Raising a lower bound with cutting planes, one fixed square at a time: one C–N σ and one π bond of cyanamide with its N1–C–N3 angle at 120°

Cyanamide (CH₂N₂, SMILES NC#N, with its heavy atoms numbered from the left), with its N1–C–N3 angle set to 120°. Bond lengths in Å: C–N3 1.15. We keep 4 electrons in 4 localized RHF/6-31G orbitals, and freeze the other 18. Filled in the mean field: 1 = σ(C–N3), 2 = π(C–N3). Empty: 3 = π*(C–N3), 4 = σ*(C–N3).

Let a_p and b_p remove an up and a down electron from orbital p, and E_pq = a_p†a_q + b_p†b_q. Then H = Σ h_pq E_pq + ½ Σ (pq|rs) (E_pq E_rs − δ_qr E_ps) is defined by these rounded integrals, with h_pq = h_qp and (pq|rs) = (qp|rs) = (rs|pq). Any others are set to zero. That can drop small repulsion integrals, apart from their mean field, which we add to h. With that and the rounding, this H is only a model of the active space. Energies are in millihartree.
h11 = −3221, h22 = −2134, h33 = −1723, h44 = −1317, h14 = 125, h23 = 116
(11|11) = 866, (11|22) = 597, (11|33) = 583, (11|44) = 748, (22|22) = 526, (22|33) = 525, (22|44) = 559, (33|33) = 554, (33|44) = 573, (44|44) = 706
(12|12) = 81, (13|13) = 31, (14|14) = 146, (23|23) = 157, (24|24) = 33, (34|34) = 47
(11|14) = −55, (11|23) = −40, (22|14) = −35, (22|23) = −43, (33|14) = −13, (33|23) = −9, (44|14) = −36, (44|23) = −21
(12|13) = −7, (12|34) = 56, (13|24) = 31, (14|23) = 115, (24|34) = 3

E₀ is the lowest energy of this finite-basis H for 4 electrons with total spin 0. ⟨H⟩ is linear in the moments γ_pq = ⟨E_pq⟩ and Γ(pq|rs) = ⟨E_pq E_rs⟩ − δ_qr γ_ps, the spin-free one- and two-electron reduced density matrices (RDMs). As H is real, we can take the state to be real, with γ_pq = γ_qp and Γ(pq|rs) = Γ(rs|pq) = Γ(qp|sr). Minimizing ⟨H⟩ over all values of the moments that meet a chosen set of necessary conditions is a semidefinite program, and gives a lower bound (the variational 2-RDM method, or bootstrap).

Our operators are the excitations E_pq, the triplet excitations M_pq = √6 b_p†a_q, the singlet pairs S_pq = b_q a_p + b_p a_q, the triplet pairs T_pq = √6 a_q a_p, the hole pairs S† and T†, and c_p = √2 a_p and c†. The square roots only clear fractions. Averaging a state over all directions of its spin leaves γ and Γ unchanged, so we always do so, for trial states too. Then γ and Γ determine the averages of our operators' products, through ⟨a_p†a_q⟩ = γ_pq/2, ⟨a_p†b_r†b_s a_q⟩ = [2Γ(pq|rs) + Γ(ps|rq)]/6 and ⟨a_p†a_r†a_s a_q⟩ = [Γ(pq|rs) − Γ(ps|rq)]/6, and the same with a and b exchanged.

The N-representability conditions that we impose are:
- Sum rules, two for the number of electrons and one for the total spin: Σ γ_pp = 4, Σ_r Γ(pq|rr) = 3γ_pq and Σ_r Γ(pr|rq) = 0.
- The square O†O has ⟨O†O⟩ ≥ 0 for every real combination O of the operators in a chosen basis, so that their moment matrix ⟨A†B⟩ is positive semidefinite. It has a block for each type of operator, and the constant 1 counts as type E. Complete blocks give the P (S, T), Q (S†, T†) and G (E, M) conditions.

For a cubic operator O, the three-body terms cancel in the anticommutator {O†, O} = O†O + OO†, which we take as its square. So ⟨{O†, O}⟩ ≥ 0 is one more condition on the same moments (Erdahl). Cubic operators in the basis get blocks of their own, with entries ⟨{A†, B}⟩. The blocks Ec and Ma hold the products E_pq c_r (spin 1/2) and M_pq a_r (spin 3/2), and if complete they give the T2 condition. Sc and Ta hold S_pq c_r (spin 1/2) and T_pq a_r (spin 3/2), and give T1. Not all are independent, as S_pq c_r + S_qr c_p + S_rp c_q = 0.

This H is small enough to diagonalize, so we do that first. To make a trial state, we take the main kets of the exact lowest state, and optimize and round their amplitudes. This trial state, which we don't normalize, gives an upper bound. In its kets, pq creates the singlet pair a_p†b_q† + a_q†b_p†, and pp creates a_p†b_p†.
ψ = 1000|11 22⟩ − 159|11 33⟩ − 38|22 44⟩ − 23|14 23⟩ + 19|12 34⟩ − 13|11 44⟩ + 10|11 23⟩ − 10|22 33⟩ + 10|33 44⟩ + 3|14 33⟩
Its energy is U ≈ −7138.199, and its correlation energy, counted from its first ket, is 46. The orbitals hold 1.99, 1.95, 0.05 and 0.01 electrons. By the gap we mean U minus the lower bound, and by a gain or loss a rise or fall of the lower bound. We also use E₀ to judge our progress and decide when to stop.

We start with every linear and quadratic operator in the basis. The bound is then −7138.914.

Instead of enlarging the basis, we now add cutting planes: single conditions ⟨{O†, O}⟩ ≥ 0, in which O has up to 5 terms with fixed coefficients. The most violated cut on a few operators is the lowest eigenvector of their moment matrix at the minimizer. We also try 1 − θ times that matrix plus θ times the trial state's, which favours an O that nearly annihilates ψ. The eigenvectors are scaled and rounded to integers.

If the square averages to −v at the minimizer and to s in ψ, then moving the minimizer a fraction v/(v + s) of the way to ψ satisfies the cut. So its gain has the ceiling gap × v/(v + s). At each step we search the cubic operators for small sets that give a violated cut, and shortlist up to ten by cheap estimates that use ψ. We make their cuts for θ = 0, 0.5, 0.8 and 0.95, and discard any that the minimizer satisfies. We try the rest by solving again, and keep the best. Those that we show or work through are picked afterwards: the winner, and a random sample that favours cuts from the same set. Choices are made before rounding, and ties or very near ties are broken arbitrarily. Gains, losses and computed bounds follow from the rounded gaps, so a very small gain or loss shows as zero. Moments, matrix entries, weights and other diagnostics are each rounded from unrounded values, so they can disagree in the last digits, or show as zero when small. Numbers are computed in floating point unless they are called proved. Proved bounds are rounded outwards, and the windows between them come from the printed numbers, as do percentages. By the minimizer we mean the optimal moments, taken near their analytic centre if they aren't unique.

The dual solution is a certificate: it writes ⟨H⟩ as the bound plus nonnegative terms, such as weighted squares. A term's slack is its value in ψ, so the slacks add up to the gap and show where the bound, or ψ, falls short. In a tight certificate, an operator's square can therefore have a large weight only if the operator nearly annihilates ψ. A certificate's split into squares isn't unique, so squares that we quote in different places can come from different splits.

Step 1. The gap is 0.715. We try 14 cuts, and show 5.
Slack in each block or other part of the certificate, leaving out any that rounds to zero: E 0.58, M 0.03, S 0.01, T 0.05, T† 0.05.
Terms with most slack, taking at most one from each block: the square of E23 + 0.69 E14 + 0.39 E33 − 0.71 + … with weight 253 has 0.26.
For A = M21a4 and B = M22a3,
⟨{A†, A}⟩ = 3γ22 − 2Γ(11|22) + Γ(11|44) − Γ(12|21) − Γ(14|41) − 2Γ(22|44) − Γ(24|42) = −0.0001
⟨{A†, B}⟩ = Γ(12|43) − Γ(13|42) = −0.0022, ⟨{B†, B}⟩ = 3γ22 − 3Γ(22|22) − Γ(22|33) − 2Γ(23|32) = 0.0045
In ψ, these entries are 0.001563; −0.00254, 0.0042.
θ | O | ⟨{O†, O}⟩ | in ψ | ceiling | gain
0 | 2A + B | −0.0047 | 0.00029 | 0.67 | 0.086
0.8 | 5A + 3B | −0.028 | 0.0007 | 0.70 | 0.096
0.95 | 28 M33a4 − 27 M11a4 − 19 M32a4 − 17 M31a3 + 2 M23a4 | −9.0 | 0.04 | 0.71 | 0.043
0.8 | 5 M31a4 + 3 M32a3 | −0.024 | 0.0007 | 0.69 | 0.084
0 | 3 S22c3 + S12c4 | −0.012 | 0.0006 | 0.68 | 0.057
We keep the square of 5 M21a4 + 3 M22a3. Since M21a4 takes an electron from the nearly empty σ*(C–N3), and its adjoint puts an electron into the nearly full σ(C–N3), both nearly annihilate ψ, and its square averages to only 0.0016 there.

Step 2. The gap is 0.619. We try 30 cuts, and show 6.
For A = S24c1 and B = S22c3,
⟨{A†, A}⟩ = 4 − 2γ11 − 2γ22 − 2γ44 + Γ(11|22) + Γ(11|44) + 2Γ(22|44) + 2Γ(24|42) = −0.00164
⟨{A†, B}⟩ = 2Γ(13|42) = −0.0011, ⟨{B†, B}⟩ = 8 − 8γ22 − 4γ33 + 4Γ(22|22) + 4Γ(22|33) = 0.0016
In ψ, these entries are 0.00008; −0.00036, 0.0021.
θ | O | ⟨{O†, O}⟩ | in ψ | ceiling | gain
0 | 3A + B | −0.020 | 0.0007 | 0.60 | 0.210
0.8 | 4A + B | −0.033 | 0.0005 | 0.61 | 0.183
0.95 | 5A + B | −0.050 | 0.0005 | 0.61 | 0.155
0.95 | 9 M43a4 − 5 M11a3 | −0.11 | 0.001 | 0.61 | 0.085
0 | 3 M22a3 + 2 M43a4 | −0.034 | 0.0016 | 0.59 | 0.096
0 | 6 S24c3 + 3 S12c3 + S22c4 | −0.18 | 0.034 | 0.52 | 0.045
We keep the square of 3 S24c1 + S22c3. Since S22c3 takes an electron from the nearly empty π*(C–N3), and its adjoint puts an electron into the nearly full π(C–N3), both nearly annihilate ψ, and its square averages to only 0.0021 there.

Step 3. The gap is 0.409. We try 27 cuts, and show 7.
Slack by part: E 0.325, M 0.032, S 0.016, S† 0.014, cuts 0.022.
The minimizer has Γ(12|43) = −0.0033 (−0.0027 in ψ; coefficient 112 in ⟨H⟩, counting every term with this moment) and Γ(11|33) = 0.1053 (0.1035 in ψ). For A = M11a3, B = M21a4, C = M12a4 and D = M41a2,
⟨{A†, A}⟩ = 3γ11 − 3Γ(11|11) − Γ(11|33) − 2Γ(13|31) = 0.02084
⟨{A†, B}⟩ = −2Γ(12|43) − Γ(13|42) = 0.00726, ⟨{B†, B}⟩ = 3γ22 − 2Γ(11|22) + Γ(11|44) − Γ(12|21) − Γ(14|41) − 2Γ(22|44) − Γ(24|42) = 0.00182
⟨{A†, C}⟩ = Γ(12|34) − Γ(14|32) = −0.0498, ⟨{B†, C}⟩ = −3Γ(12|12) = −0.0127, ⟨{C†, C}⟩ = 3γ11 − 2Γ(11|22) − 2Γ(11|44) − Γ(12|21) − Γ(14|41) + Γ(22|44) − Γ(24|42) = 0.159
⟨{A†, D}⟩ = −Γ(13|24) − 2Γ(14|23) = 0.251, ⟨{B†, D}⟩ = −3Γ(24|24) = 0.086, ⟨{C†, D}⟩ = 3Γ(14|14) = −0.237, ⟨{D†, D}⟩ = 3γ44 + Γ(11|22) − 2Γ(11|44) − Γ(12|21) − Γ(14|41) − 2Γ(22|44) − Γ(24|42) = 5.81
In ψ, these entries are 0.020552; 0.005613, 0.001563; −0.048076, −0.01211, 0.1559; 0.2463, 0.0761, −0.23, 5.81.
θ | O | ⟨{O†, O}⟩ | in ψ | ceiling | gain
0 | 38A − 32B + 8C − D | −3.3 | 0.22 | 0.38 | 0.035
0.5 | 39A − 34B + 8C − D | −3.6 | 0.20 | 0.39 | 0.036
0.8 | 40A − 40B + 8C − D | −4.1 | 0.26 | 0.38 | 0.035
0.95 | 40B − 23A − 4C | −2.0 | 0.57 | 0.32 | 0.027
0.5 | 2 M42a3 + M21a2 | −0.0047 | 0.00069 | 0.36 | 0.024
0.95 | 40 S22c3 − 17 S14c2 + 14 S12c4 + 4 S11c3 | −2.7 | 0.81 | 0.31 | 0.026
0 | 12 S23c4 + 11 S11c4 − 9 S33c1 − 8 S23c1 − S22c1 | −1.6 | 0.11 | 0.38 | 0.023
We keep the square of 39 M11a3 − 34 M21a4 + 8 M12a4 − M41a2. To see why M11a3 and M41a2 go together, note that M11a3|14 23⟩ = −M41a2|11 22⟩ and M11a3|12 34⟩ = M41a2|11 22⟩. In ψ, |14 23⟩, |12 34⟩ and |11 22⟩ have amplitudes −23, 19 and 1000, so they cancel in M11a3 − 0.042 M41a2. Its square averages to 0.010 in ψ, against 0.021 for M11a3 alone.

Step 4. The gap is 0.373. We try 26 cuts, and show 5.
Terms with most slack: the square of E23 + 0.66 E14 + 0.2 E32 + 0.09 E41 + … with weight 269 has 0.24.
The minimizer has γ33 = 0.0559 (0.0547 in ψ) and γ44 = 0.0090 (0.0085 in ψ). For A = S24c3 and B = S33c4,
⟨{A†, A}⟩ = 4 − 2γ22 − 2γ33 − 2γ44 + Γ(22|33) + 2Γ(22|44) + 2Γ(24|42) + Γ(33|44) = −0.00026
⟨{A†, B}⟩ = 2γ23 − 2Γ(23|33) − 2Γ(23|44) − 2Γ(24|43) = 0.04, ⟨{B†, B}⟩ = 8 − 8γ33 − 4γ44 + 4Γ(33|33) + 4Γ(33|44) = 7.74
In ψ, these entries are 0.00026; 0.04, 7.75.
θ | O | ⟨{O†, O}⟩ | in ψ | ceiling | gain
0 | A | −0.00026 | 0.00026 | 0.187 | 0.009
0 | 5 M11a4 − 5 M33a4 − 3 M21a2 + M32a4 | −0.076 | 0.017 | 0.30 | 0.027
0.8 | 15 S13c2 + 10 S23c4 − 9 S33c1 − S22c1 − S23c1 | −0.67 | 0.023 | 0.36 | 0.022
0 | 17 S13c2 + 11 S23c4 − 9 S33c1 − S22c1 | −0.73 | 0.048 | 0.35 | 0.022
0.95 | 29 S24c3 + S22c4 | −0.44 | 0.062 | 0.33 | 0.043
We keep the square of 29 S24c3 + S22c4.

Step 5. The gap is 0.330. We try 19 cuts, and show 5.
The minimizer has Γ(13|31) = −0.0549 (−0.0543 in ψ; coefficient 31 in ⟨H⟩) and γ33 = 0.0552 (0.0547 in ψ). For A = S13c2 and B = S11c4,
⟨{A†, A}⟩ = 4 − 2γ11 − 2γ22 − 2γ33 + Γ(11|22) + 2Γ(11|33) + 2Γ(13|31) + Γ(22|33) = −0.000062
⟨{A†, B}⟩ = 2Γ(13|42) = −0.00088, ⟨{B†, B}⟩ = 8 − 8γ11 − 4γ44 + 4Γ(11|11) + 4Γ(11|44) = 0.00218
In ψ, these entries are 0.000256; −0.00036, 0.0021.
θ | O | ⟨{O†, O}⟩ | in ψ | ceiling | gain
0 | 3A + B | −0.0037 | 0.0022 | 0.207 | 0.026
0.8 | 4A + B | −0.0059 | 0.0033 | 0.212 | 0.022
0 | 16 M33a4 − 9 M21a3 + M31a2 − M32a4 | −0.26 | 0.030 | 0.30 | 0.073
0.5 | 27 S13c2 + 7 S11c4 − S33c1 | −0.39 | 0.030 | 0.31 | 0.035
0.8 | 37 S13c2 − 36 S23c1 + 33 S22c4 + 4 S33c4 − 3 S33c1 | −4.2 | 0.03 | 0.33 | 0.079
We keep the square of 37 S13c2 − 36 S23c1 + 33 S22c4 + 4 S33c4 − 3 S33c1. Note that (S22c4)†|11 33⟩ = (S33c4)†|11 22⟩. These kets have amplitudes −159 and 1000 in ψ, so they cancel in the adjoint of S22c4 + 0.16 S33c4. Its square averages to 0.010 in ψ, against 0.21 for S22c4 alone.

Step 6. The gap is 0.251. We try 11 cuts, and show 5.
Slack by part: E 0.136, M 0.022, S 0.048, S† 0.018, cuts 0.027.
Terms with most slack: the square of E14 + 0.35 E23 + 0.12 E32 + 0.06 E41 + … with weight 664 has 0.12.
The minimizer has Γ(11|23) = 0.046 (0.032 in ψ; coefficient −80 in ⟨H⟩). For A = M41a4, B = M21a2, C = M21a3 and D = M31a2,
⟨{A†, A}⟩ = 3γ44 − Γ(11|44) − 2Γ(14|41) − 3Γ(44|44) = 0.00357
⟨{A†, B}⟩ = −Γ(22|44) − 2Γ(24|42) = 0.00518, ⟨{B†, B}⟩ = 3γ22 − Γ(11|22) − 2Γ(12|21) − 3Γ(22|22) = 0.00748
⟨{A†, C}⟩ = −Γ(23|44) − 2Γ(24|43) = −0.00077, ⟨{B†, C}⟩ = Γ(11|23) − Γ(12|31) − 3Γ(22|23) = −0.0111, ⟨{C†, C}⟩ = 3γ22 − 2Γ(11|22) + Γ(11|33) − Γ(12|21) − Γ(13|31) − 2Γ(22|33) − Γ(23|32) = 0.1553
⟨{A†, D}⟩ = −Γ(23|44) − 2Γ(24|43) = −0.0008, ⟨{B†, D}⟩ = 3γ23 − 2Γ(11|23) − Γ(12|31) − 3Γ(22|23) = −0.0813, ⟨{C†, D}⟩ = −3Γ(23|23) = 0.9246, ⟨{D†, D}⟩ = 3γ33 + Γ(11|22) − 2Γ(11|33) − Γ(12|21) − Γ(13|31) − 2Γ(22|33) − Γ(23|32) = 5.81
In ψ, these entries are 0.00420; 0.00508, 0.00673; −0.0003, −0.0096, 0.1553; −0.0003, −0.0585, 0.926, 5.81.
θ | O | ⟨{O†, O}⟩ | in ψ | ceiling | gain
0 | 20A − 16B + 5C − D | −0.47 | 0.20 | 0.176 | 0.015
0.5 | 31A − 25B + 4C − D | −1.0 | 0.19 | 0.211 | 0.025
0.8 | 40A − 32B + 2C − D | −1.0 | 0.79 | 0.140 | 0.011
0 | 11 M41a4 + 10 M12a3 − 9 M21a2 + 6 M21a3 − M31a2 | −0.40 | 0.065 | 0.216 | 0.012
0.5 | 17 S11c4 + 17 S24c3 − 7 S22c4 − S33c4 | −0.59 | 0.046 | 0.233 | 0.007
We keep the square of 31 M41a4 − 25 M21a2 + 4 M21a3 − M31a2.

Step 7. The gap is 0.226. We try 15 cuts, and show 4.
The minimizer has γ44 = 0.0089 (0.0085 in ψ). For A = S44c1 and B = S34c2,
⟨{A†, A}⟩ = 8 − 4γ11 − 8γ44 + 4Γ(11|44) + 4Γ(44|44) = 0.00195
⟨{A†, B}⟩ = 2Γ(12|43) = −0.00561, ⟨{B†, B}⟩ = 4 − 2γ22 − 2γ33 − 2γ44 + Γ(22|33) + Γ(22|44) + 2Γ(33|44) + 2Γ(34|43) = 0.0148
In ψ, these entries are 0.002084; −0.005435, 0.01461.
θ | O | ⟨{O†, O}⟩ | in ψ | ceiling | gain
0 | 5A + 2B | −0.0043 | 0.0018 | 0.159 | 0.008
0.5 | 8A + 3B | −0.011 | 0.0040 | 0.166 | 0.008
0.8 | 5 S33c2 − 2 S14c3 | −0.0035 | 0.0020 | 0.144 | 0.001
0.95 | 3 S44c1 − S23c4 | −0.0022 | 0.0012 | 0.146 | 0.005
We keep the square of 8 S44c1 + 3 S34c2.

Step 8. The gap is 0.218. We try 15 cuts, and show 6.
The minimizer has Γ(22|23) = 0.023 (0.019 in ψ; coefficient −86 in ⟨H⟩) and Γ(14|41) = 0.0033 (0.0027 in ψ; coefficient 146 in ⟨H⟩). For A = M41a4, B = M21a2 and C = M21a3,
⟨{A†, A}⟩ = 3γ44 − Γ(11|44) − 2Γ(14|41) − 3Γ(44|44) = 0.00344
⟨{A†, B}⟩ = −Γ(22|44) − 2Γ(24|42) = 0.00512, ⟨{B†, B}⟩ = 3γ22 − Γ(11|22) − 2Γ(12|21) − 3Γ(22|22) = 0.00773
⟨{A†, C}⟩ = −Γ(23|44) − 2Γ(24|43) = −0.00005, ⟨{B†, C}⟩ = Γ(11|23) − Γ(12|31) − 3Γ(22|23) = −0.01215, ⟨{C†, C}⟩ = 3γ22 − 2Γ(11|22) + Γ(11|33) − Γ(12|21) − Γ(13|31) − 2Γ(22|33) − Γ(23|32) = 0.155
In ψ, these entries are 0.004195; 0.0050783, 0.006729; −0.00033, −0.00964, 0.1553.
θ | O | ⟨{O†, O}⟩ | in ψ | ceiling | gain
0 | 15A − 11B − C | −0.091 | 0.035 | 0.157 | 0.013
0.5 | 17A − 13B − C | −0.12 | 0.021 | 0.186 | 0.018
0.8 | 19A − 15B − C | −0.14 | 0.012 | 0.201 | 0.019
0.95 | 21A − 17B − C | −0.16 | 0.010 | 0.205 | 0.017
0.8 | 10 M21a2 − 10 M41a4 + 9 M21a3 + 8 M22a4 − M31a2 | −0.35 | 0.009 | 0.213 | 0.009
0.95 | 18 S24c3 + 11 S12c3 + 9 S22c4 + S33c4 | −0.46 | 0.003 | 0.217 | 0.010
We keep the square of 19 M41a4 − 15 M21a2 − M21a3.

Step 9. The gap is 0.199. We try 23 cuts, and show 7.
The minimizer has Γ(22|44) = 0.0112 (0.0107 in ψ) and Γ(23|32) = 0.0034 (0.0030 in ψ; coefficient 157 in ⟨H⟩). For A = M42a3, B = M21a2 and C = M32a4,
⟨{A†, A}⟩ = 3γ44 + Γ(22|33) − 2Γ(22|44) − Γ(23|32) − Γ(24|42) − 2Γ(33|44) − Γ(34|43) = 0.001426
⟨{A†, B}⟩ = Γ(12|43) + 2Γ(13|42) = −0.003345, ⟨{B†, B}⟩ = 3γ22 − Γ(11|22) − 2Γ(12|21) − 3Γ(22|22) = 0.00745
⟨{A†, C}⟩ = −3Γ(34|34) = −0.01492, ⟨{B†, C}⟩ = Γ(12|34) + 2Γ(14|32) = 0.0278, ⟨{C†, C}⟩ = 3γ33 − 2Γ(22|33) + Γ(22|44) − Γ(23|32) − Γ(24|42) − 2Γ(33|44) − Γ(34|43) = 0.1566
In ψ, these entries are 0.001563; −0.00307, 0.0067; −0.0142, 0.0263, 0.155.
θ | O | ⟨{O†, O}⟩ | in ψ | ceiling | gain
0 | 17A + 4B + C | −0.052 | 0.024 | 0.136 | 0.002
0.5 | 19A + 5B + C | −0.067 | 0.027 | 0.142 | 0.002
0.8 | 21A + 6B + C | −0.082 | 0.031 | 0.144 | 0.002
0.8 | 11 M21a2 + 10 M42a3 − 7 M41a4 + M21a3 + M22a4 | −0.088 | 0.0044 | 0.190 | 0.005
0.95 | 38 S13c2 + 14 S11c4 − 3 S23c1 − 3 S34c2 − 2 S33c1 | −0.61 | 0.006 | 0.197 | 0.004
0.95 | 32 S13c2 + 6 S11c4 − S33c1 | −0.25 | 0.014 | 0.188 | 0.002
0.8 | 38 S13c2 + 7 S11c4 − 3 S34c2 − 2 S33c1 | −0.47 | 0.016 | 0.192 | 0.004
We keep the square of 11 M21a2 + 10 M42a3 − 7 M41a4 + M21a3 + M22a4.

Step 10. The gap is 0.194. We try 9 cuts, and show 4.
The minimizer has Γ(23|32) = 0.0034 (0.0030 in ψ; coefficient 157 in ⟨H⟩) and Γ(34|43) = 0.00156 (0.00186 in ψ; coefficient 47 in ⟨H⟩). For A = M32a3, B = M42a4, C = M41a3 and D = M13a4,
⟨{A†, A}⟩ = 3γ33 − Γ(22|33) − 2Γ(23|32) − 3Γ(33|33) = 0.003669
⟨{A†, B}⟩ = −Γ(33|44) − 2Γ(34|43) = −0.008815, ⟨{B†, B}⟩ = 3γ44 − Γ(22|44) − 2Γ(24|42) − 3Γ(44|44) = 0.02113
⟨{A†, C}⟩ = −2Γ(12|34) − Γ(14|32) = 0.02079, ⟨{B†, C}⟩ = Γ(12|34) − Γ(14|32) = −0.04890, ⟨{C†, C}⟩ = 3γ44 + Γ(11|33) − 2Γ(11|44) − Γ(13|31) − Γ(14|41) − 2Γ(33|44) − Γ(34|43) = 0.1560
⟨{A†, D}⟩ = 2Γ(13|24) + Γ(14|23) = −0.10534, ⟨{B†, D}⟩ = −Γ(13|24) − 2Γ(14|23) = 0.2502, ⟨{C†, D}⟩ = 3Γ(14|14) = −0.2345, ⟨{D†, D}⟩ = 3γ11 − 2Γ(11|33) − 2Γ(11|44) − Γ(13|31) − Γ(14|41) + Γ(33|44) − Γ(34|43) = 5.81
In ψ, these entries are 0.004195; −0.009273, 0.02055; 0.021749, −0.048076, 0.15587; −0.1115, 0.2463, −0.23004, 5.812.
θ | O | ⟨{O†, O}⟩ | in ψ | ceiling | gain
0 | 36A − 15B − 8C + D | −0.23 | 0.061 | 0.153 | 0.005
0.5 | 40A − 10B − 7C + D | −0.15 | 0.10 | 0.116 | 0.002
0.5 | 27 M11a4 − 18 M33a4 − 15 M32a4 − 13 M31a3 + 2 M23a4 | −0.57 | 0.023 | 0.186 | 0.003
0.8 | 40 S34c1 + 30 S24c1 + 8 S44c2 − S11c2 | −0.68 | 0.061 | 0.178 | 0.003
We keep the square of 36 M32a3 − 15 M42a4 − 8 M41a3 + M13a4. Note that (M32a3)†|12 34⟩ = −(M13a4)†|11 22⟩. These kets have amplitudes 19 and 1000 in ψ, so they cancel in the adjoint of M32a3 + 0.019 M13a4. Its square averages to 0.0021 in ψ, against 0.0042 for M32a3 alone.

Step 11. The gap is 0.189. We try 17 cuts, and show 5.
The minimizer has γ23 = 0.0183 (0.0159 in ψ; coefficient 232 in ⟨H⟩). For A = S34c1, B = S24c1, C = S44c2 and D = S11c2,
⟨{A†, A}⟩ = 4 − 2γ11 − 2γ33 − 2γ44 + Γ(11|33) + Γ(11|44) + 2Γ(33|44) + 2Γ(34|43) = 0.01432
⟨{A†, B}⟩ = −2γ23 + Γ(11|23) + 2Γ(23|44) + 2Γ(24|43) = 0.00000, ⟨{B†, B}⟩ = 4 − 2γ11 − 2γ22 − 2γ44 + Γ(11|22) + Γ(11|44) + 2Γ(22|44) + 2Γ(24|42) = 0.00031
⟨{A†, C}⟩ = 2Γ(12|34) = −0.04655, ⟨{B†, C}⟩ = 2γ14 + 2Γ(12|24) − 2Γ(14|44) = −0.0027, ⟨{C†, C}⟩ = 8 − 4γ22 − 8γ44 + 4Γ(22|44) + 4Γ(44|44) = 0.207
⟨{A†, D}⟩ = −2Γ(13|24) − 2Γ(14|23) = 0.238, ⟨{B†, D}⟩ = 2γ14 − 2Γ(11|14) − 2Γ(12|24) − 2Γ(14|22) = 0.0033, ⟨{C†, D}⟩ = 4Γ(14|14) = −0.311, ⟨{D†, D}⟩ = 8 − 8γ11 − 4γ22 + 4Γ(11|11) + 4Γ(11|22) = 7.75
In ψ, these entries are 0.01443; 0.00033, 0.00008; −0.04655, −0.0020, 0.2078; 0.2385, 0.0003, −0.307, 7.75.
θ | O | ⟨{O†, O}⟩ | in ψ | ceiling | gain
0 | 40A + 32B + 8C − D | −1.2 | 0.06 | 0.180 | 0.005
0.8 | 40A + 33B + 8C − D | −1.3 | 0.06 | 0.181 | 0.004
0.95 | 40A + 35B + 8C − D | −1.3 | 0.06 | 0.181 | 0.004
0.95 | 40 M21a3 + 35 M22a4 − 21 M42a3 − 5 M31a2 | −1.1 | 0.14 | 0.168 | 0.003
0.95 | 10 S23c1 − 9 S22c4 + 6 S44c1 − S33c4 | −0.020 | 0.10 | 0.032 | 0.000
We keep the square of 40 S34c1 + 32 S24c1 + 8 S44c2 − S11c2. Note that S34c1|12 34⟩ = S11c2|11 22⟩ and S34c1|14 23⟩ = −0.5 S11c2|11 22⟩. In ψ, |12 34⟩, |14 23⟩ and |11 22⟩ have amplitudes 19, −23 and 1000, so they cancel in S34c1 − 0.03 S11c2. Its square averages to 0.0071 in ψ, against 0.014 for S34c1 alone.

Steps 12 to 16, showing only what we keep:
step | gap | θ | O | ⟨{O†, O}⟩ | in ψ | ceiling | gain
12 | 0.184 | 0.8 | 32 S33c2 + 9 S34c1 − S44c2 | −0.12 | 0.005 | 0.177 | 0.003
13 | 0.181 | 0.5 | 32 S13c2 + 28 S34c2 + 23 S33c1 + 3 S22c1 + 2 S22c4 | −1.3 | 0.15 | 0.162 | 0.002
14 | 0.179 | 0 | 23 M11a3 − 15 M22a3 + 8 M12a4 + 4 M11a2 − M41a2 | −0.11 | 0.020 | 0.151 | 0.002
15 | 0.177 | 0.5 | 11 M42a3 + 9 M33a4 + 6 M41a4 + 5 M22a4 | −0.037 | 0.0009 | 0.173 | 0.002
16 | 0.175 | 0.95 | 40 M41a4 − 33 M21a2 + 6 M11a4 − 3 M21a3 | −0.23 | 0.007 | 0.170 | 0.003

With 16 cuts, the bound is −7138.371 and the gap is 0.172. We stop here, because our limited search finds no candidate that gains much, though a wider one might. These are the cuts' weights in the final certificate, and what each is now worth:
step | gain when added | weight now | loss if removed now
1 | 0.096 | 4.8 | 0.006
2 | 0.210 | 0 | 0.000
3 | 0.036 | 0 | 0.000
4 | 0.043 | 0 | 0.000
5 | 0.079 | 0.018 | 0.059
6 | 0.025 | 0.025 | 0.006
7 | 0.008 | 0 | 0.000
8 | 0.019 | 0 | 0.000
9 | 0.005 | 0.38 | 0.018
10 | 0.005 | 0.044 | 0.005
11 | 0.005 | 0 | 0.000
12 | 0.003 | 0.011 | 0.000
13 | 0.002 | 0.0093 | 0.008
14 | 0.002 | 0.059 | 0.006
15 | 0.002 | 0.14 | 0.004
16 | 0.003 | 0.016 | 0.003
Putting the cuts' terms into the basis instead (33 more operators), so that the solver can choose the coefficients, leaves a gap of 0.147.

For comparison, we can always take the most violated cut that we find, with θ = 0. To offset the factors √6, we divide the violations in blocks Ma and Ta by 1.5 before comparing them. That gives these cuts and gaps: 13 S13c2 + 11 S23c4 − 9 S33c1 − 5 S23c1 − S22c1 → 0.679; 20 S11c4 + 15 S13c2 − 13 S23c1 + 2 S22c4 → 0.591; 39 S23c4 − 37 S24c3 − 32 S33c1 − 4 S22c1 + S33c4 → 0.503; 15 E24c1 − 2 E21c4 − 2 E43c4 + E14c2 → 0.413; 3 S44c1 + S34c2 → 0.363; 11 S23c1 − 9 S22c4 − 7 S44c1 + S33c1 − S33c4 → 0.357; 18 S23c4 − 17 S33c1 − 15 S24c3 − 9 S11c4 − 2 S22c1 → 0.355; 20 S24c3 − 15 S11c4 + 6 S23c1 → 0.350; 40 S13c4 − 28 S34c1 − 5 S44c2 + S11c2 → 0.350; 40 S13c4 − 28 S34c1 − 5 S44c2 + S11c2 → 0.350. The last cut repeats, because rounding the next eigenvector gives it again. After as many cuts, the search above had 0.189.

Completing every cubic block would leave a gap of 0.006.

The sum-of-squares certificate for the conditions that we chose, rounded to rational numbers and verified in exact arithmetic, proves E₀ ≥ −7138.371.

With the trial state, we have proved −7138.371 ≤ E₀ ≤ −7138.198, a window of 0.173, or 0.38% of ψ's correlation energy. Our earlier diagonalization gave E₀ ≈ −7138.205, so the lower bound is off by 0.166 and the upper by 0.007.